Local energies of the spin-(½, 1) Heisenberg two-leg ladder

Each cell n ∈ ℤ has spins aₙ and bₙ of lengths ½ and 1 (ħ = 1), and

H = Σₙ [aₙ·aₙ₊₁ + bₙ·bₙ₊₁ + 2 aₙ·bₙ].

Bound the ground-state energy per cell, e, by Barta's inequality with Jastrow functions.

Bounds are rounded outwards (lower ones down, upper ones and ⟨H⟩ up). Gaps come from the printed bounds.

Turning a₁, b₂, a₃, b₄, … by π about z leaves no positive off-diagonal element. The ground state is then nonnegative, so for any ψ > 0, e is an average of the local energy Hψ/ψ per cell over configurations, and at least its minimum. For spins of length s and z component m, put ψ = φ Π √binomial(2s, s + m). A step from m to m ± 1 then contributes s ∓ m in place of a square root. A pattern lists the sites in the order a₁, b₁, a₂, … and repeats. In patterns, +, 0 and − are m = 1, 0 and −1.

For φ = 1 the local energy is 2.25 on ↑+, −1.75 on ↑0, −0.75 on ↑+↑0, −3.75 on ↑+↑−, −2.75 on ↑+↓− and −6.75 on ↑−↓+, and a search of all patterns finds nothing lower than −6.75.

For φ = Πₙ u^((bᶻₙ)²), lowering aᶻₙ and raising aᶻₙ₊₁ multiplies φ by 1; lowering bᶻₙ and raising bᶻₙ₊₁, by u^(−2bᶻₙ + 2bᶻₙ₊₁ + 2); lowering aᶻₙ and raising bᶻₙ, by u^(2bᶻₙ + 1) (with the values before the move).

pattern | local energy | at u = 8/5
↑+ | 2.25 | 2.2500
↑0 | 0.25 − u − u² | −3.9100
↑− | 0.25 − 2u⁻¹ | −1.0000
↑+↑0 | −0.25 − 0.5u | −1.0500
↑0↓0 | −0.75 − u − u² | −4.9100
↑−↓+ | −2.75 − 2(u⁻² + u⁻¹) | −4.7813

Each piece of the local energy depends on at most three consecutive spins, so a configuration is a path through overlapping words, and the lowest is a cycle. The table shows a few, including the lowest from a search of them all, the pattern ↑0↓0, so e ≥ −4.91.

For φ = Πₙ u^(2 aᶻₙbᶻₙ) v^((bᶻₙ)²) w^(2 bᶻₙaᶻₙ₊₁), lowering aᶻₙ and raising aᶻₙ₊₁ multiplies φ by u^(−2bᶻₙ + 2bᶻₙ₊₁) w^(−2bᶻₙ₋₁ + 2bᶻₙ); lowering bᶻₙ and raising bᶻₙ₊₁, by u^(−2aᶻₙ + 2aᶻₙ₊₁) v^(−2bᶻₙ + 2bᶻₙ₊₁ + 2) w^(−2aᶻₙ₊₁ + 2aᶻₙ₊₂); lowering aᶻₙ and raising bᶻₙ, by u^(−2bᶻₙ − 1) v^(2bᶻₙ + 1) w^(−2bᶻₙ₋₁ + 2aᶻₙ₊₁).

pattern | local energy | at u = 14/15, v = 13/10, w = 16/13
↑+ | 2.25 | 2.2500
↑0 | 0.25 − u⁻¹vw − v² | −3.1543
↑− | 0.25 − 2uv⁻¹w³ | −2.4270
↑+↑0 | −0.25 − 0.5u⁻¹vw⁻¹ | −0.8158
↑+↓− | −0.25 − 0.5u⁻⁴w⁴ − 2u⁻²v⁻²w² | −3.8198
↑0↓0 | −0.75 − 0.5(u⁻²v²w² + u²v²w⁻²) − u⁻¹vw⁻¹ | −3.8370
↑−↓+ | −2.25 − 2(uv⁻¹w⁻³ + u²v⁻²w⁻²) − 0.5u⁴w⁻⁴ | −3.8661
↑0↓+↓0 | −5/12 − (1/6)(u⁻²v²w² + u²v²w⁻²) − (1/3)(u⁻¹vw⁻¹ + u⁻¹vw) − 0.5(w² + u²) − (2/3)uv⁻¹w | −3.7991

With words of five spins, the search finds no cycle below the pattern ↑−↓+, so e ≥ −3.8661.

For φ = Πₙ u^(2 aᶻₙbᶻₙ) v^(2 aᶻₙaᶻₙ₊₁) w^(2 bᶻₙaᶻₙ₊₁) t^(bᶻₙbᶻₙ₊₁), lowering aᶻₙ and raising aᶻₙ₊₁ multiplies φ by u^(−2bᶻₙ + 2bᶻₙ₊₁) v^(−2aᶻₙ₋₁ + 2aᶻₙ₊₂) w^(−2bᶻₙ₋₁ + 2bᶻₙ); lowering bᶻₙ and raising bᶻₙ₊₁, by u^(−2aᶻₙ + 2aᶻₙ₊₁) w^(−2aᶻₙ₊₁ + 2aᶻₙ₊₂) t^(−bᶻₙ₋₁ + bᶻₙ − bᶻₙ₊₁ + bᶻₙ₊₂ − 1); lowering aᶻₙ and raising bᶻₙ, by u^(−2bᶻₙ − 1) v^(−2aᶻₙ₋₁ − 2aᶻₙ₊₁) w^(−2bᶻₙ₋₁ + 2aᶻₙ₊₁) t^(bᶻₙ₋₁ + bᶻₙ₊₁).

pattern | local energy | at u = 7/10, v = 7/8, w = 15/16, t = 5/7
↑+ | 2.25 | 2.2500
↑0 | 0.25 − u⁻¹v⁻²w − t⁻¹ | −2.8993
↑− | 0.25 − 2uv⁻²w³t⁻² | −2.7031
↑+↑0 | 0.75 − 0.5u⁻¹v⁻²w⁻¹t² − t | −0.4720
↑0↓0 | −0.25 − 0.5(u⁻²w²t⁻¹ + v² + u²w⁻²t⁻¹) − u⁻¹v²w⁻¹ | −3.44532
↑−↓+ | −2.25 − 2(uv²w⁻³t² + u²w⁻²t³) − 0.5u⁴v²w⁻⁴ | −3.4390
↑+↓0↓0 | 0.25 − 0.5(u⁻² + u⁻²w²) − (1/3)(u⁻¹w⁻¹t⁻¹ + u⁻¹w³t⁻¹) − (1/6)(w⁻²t⁻¹ + w²t⁻¹) | −3.3982

With words of seven spins, the search finds no cycle below the pattern ↑0↓0, so e ≥ −3.4454.

A matrix-product state of bond dimension 32 gives e ≤ −3.131. Each row below optimizes one factor for every product of z components of its type and of even degree. Distances count places in the order above. The factors printed above were simplified, so a row of the same type can do better. A gap is the distance to −3.131 as a fraction of |e| ≈ 3.131.

products | factors | e ≥ | gap | some lowest patterns | ⟨H⟩ in ψ | time
one site | 1 | −4.820 | 54% | ↑0↓0, ↑−↓+ | −1.971 | 0.01 s
pairs, distance ≤ 1 | 3 | −3.836 | 23% | ↑+↓−, ↑0↓0, ↑−↓+ | −2.120 | 0.01 s
pairs, distance ≤ 2 | 5 | −3.407 | 8.8% | ↑0↓0, ↑−↓+, ↓+↓0 | −2.918 | 0.03 s
pairs, distance ≤ 3 | 7 | −3.376 | 7.8% | ↑0↓0, ↑−↓+, ↑+↑+↓−↓− | −2.936 | 0.06 s
pairs, distance ≤ 4 | 9 | −3.373 | 7.7% | ↑0↓0, ↑−↓+, ↑+↑+↓−↓− | −2.913 | 0.3 s
degree ≤ 4, distance ≤ 2 | 9 | −3.379 | 7.9% | ↑+↓−, ↑0↑−, ↑0↓0 | −2.908 | 0.04 s
degree ≤ 4, distance ≤ 3 | 19 | −3.290 | 5.1% | ↑0↓0, ↑−↓+, ↑+↑−↓−↓+ | −2.976 | 0.2 s

So local energies and that state give −3.290 ≤ e ≤ −3.131. The lower bound comes from the optimized factors of the row “degree ≤ 4, distance ≤ 3”, by a separate certificate that is not printed. For comparison, locally translation-invariant density matrices on nine spins give e ≥ −3.205 (2 s), a gap of 0.074, which is 2.1 times narrower than the 0.159 of local energies. Altogether, with those density matrices, −3.205 ≤ e ≤ −3.131.